Six bosons on Haldane's sphere at 2l = 10 with V₀ and V₂ repulsion

N = 6 bosons share the 11 orbitals of one Landau level on a sphere, a finite shell with l = 5. That is the value 2l = 2 N − 2 of Laughlin's ν = 1/2 state. With n_m the number of pairs of angular momentum 2l − m (m even), and Haldane's pseudopotentials V_m as coefficients,
H = n₀ + 0.25 n₂.
Bound the ground-state energy E.

Bounds are rounded outwards (lower ones down, upper ones up), and the certificate's constant down. Gaps come from the printed numbers.

The 6 numbers n_m ≥ 0 sum to 15. Spread evenly over the pair states they give 5.74, the mean energy of all 8,008 states. The occupations 20000030001 of the L_z orbitals give E ≤ 3.53. An unrestricted condensate (0.1 s) gives E ≤ 4.47. The best vector in 338 occupation states (20 ms) gives E ≤ 1.79. Gaps to the best upper bound are given as shares of the 3.95 gained below that mean.

Minimizing ⟨H⟩ over mean n_m, under conditions that every state obeys, bounds E from below. The rank-k density multipole has the square G_k = 6 + 2 Σ R_k(m) n_m ≥ 0, where the 6j symbol in R_k(m) = 11(−1)^m{5 5 10−m; 5 5 k} makes it a polynomial in x = (10 − m)(11 − m)/60 − 1: R₁ = x, R₂ = (60 x² + x − 20)/39.
With G₁ alone, the minimum 0.75 has n₂ = 3 and n₄ = 12, where R₁ ≈ 0.200, −0.300 and G₁ = 0. Dually, with rounded multipliers, every V_m ≥ 0.1500 + 0.5000 R₁, and Σ R_k n_m ≥ −3, so E ≥ 15·0.1500 − 3·0.5000 ≥ 0.75.
With G₁ and G₂ alone, the minimum 1.54 has n₂ = 37/6, n₄ = 46/7 and n₁₀ = 95/42, where R₂ ≈ −0.446, −0.382, 1.000 and G₁ = G₂ = 0. Dually, again with rounded multipliers, every V_m ≥ 0.2638 + 0.5347 R₁ + 0.2708 R₂, so E ≥ 15·0.2638 − 3·0.8055 ≥ 1.54.
Each row gives the bound, and the multipole that its minimum violates most, both from unrounded n_m.
conditions | E ≥ | gap | worst multipole | time
G_k, k ≤ 1 | 0.75 | 26% | G₂ = −5.8 | <1 ms
G_k, k ≤ 2 | 1.54 | 6.3% | all ≥ 0 | <1 ms

A rounded certificate for the full linear program subtracts
0.267 G₁ + 0.135 G₂
from H, leaving the constant −2.4120 and pair energies ≥ 0.2633. So E ≥ 15·0.2633 − 2.4120 ≥ 1.53. The best trial state's excess of 0.26 over that sits, by unrounded values, in n₆ (44%), G₂ (36%) and n₈ (17%), with the other 3% in smaller terms. The unrounded certificate, which isn't printed, proves the stronger 1.54.

In all, 1.54 ≤ E ≤ 1.79, with the lower bound from the unrounded certificate.

The mean n_m at each optimum, and the structure factor from all the unrounded n_m (uncertified):
m | x | spread evenly | linear program | best trial
0 | 0.83 | 4.77 | 0 | 0.04
2 | 0.20 | 3.86 | 6.17 | 6.98
4 | −0.30 | 2.95 | 6.57 | 3.81
6 | −0.67 | 2.05 | 0 | 2.15
8 | −0.90 | 1.14 | 0 | 1.64
10 | −1.00 | 0.23 | 2.26 | 0.37
G_k/6 for k = 1, …, 10, linear program: 0, 0, 0.38, 2.41, 0.29, 2.26, 1.39, 2.61, 0.54, 1.79.
Best trial: 0.00, 0.11, 0.54, 1.44, 1.64, 1.71, 1.71, 1.54, 1.45, 1.57.

With the same H and other fluxes:
2l | E ≥ | E ≤
8 | 2.64 | 3.08
9 | 2.06 | 2.53
10 | 1.54 | 1.79
11 | 1.14 | 1.57
The cusp E(9) + E(11) − 2E(10) lies between −0.38 and 1.02, which leaves its sign open.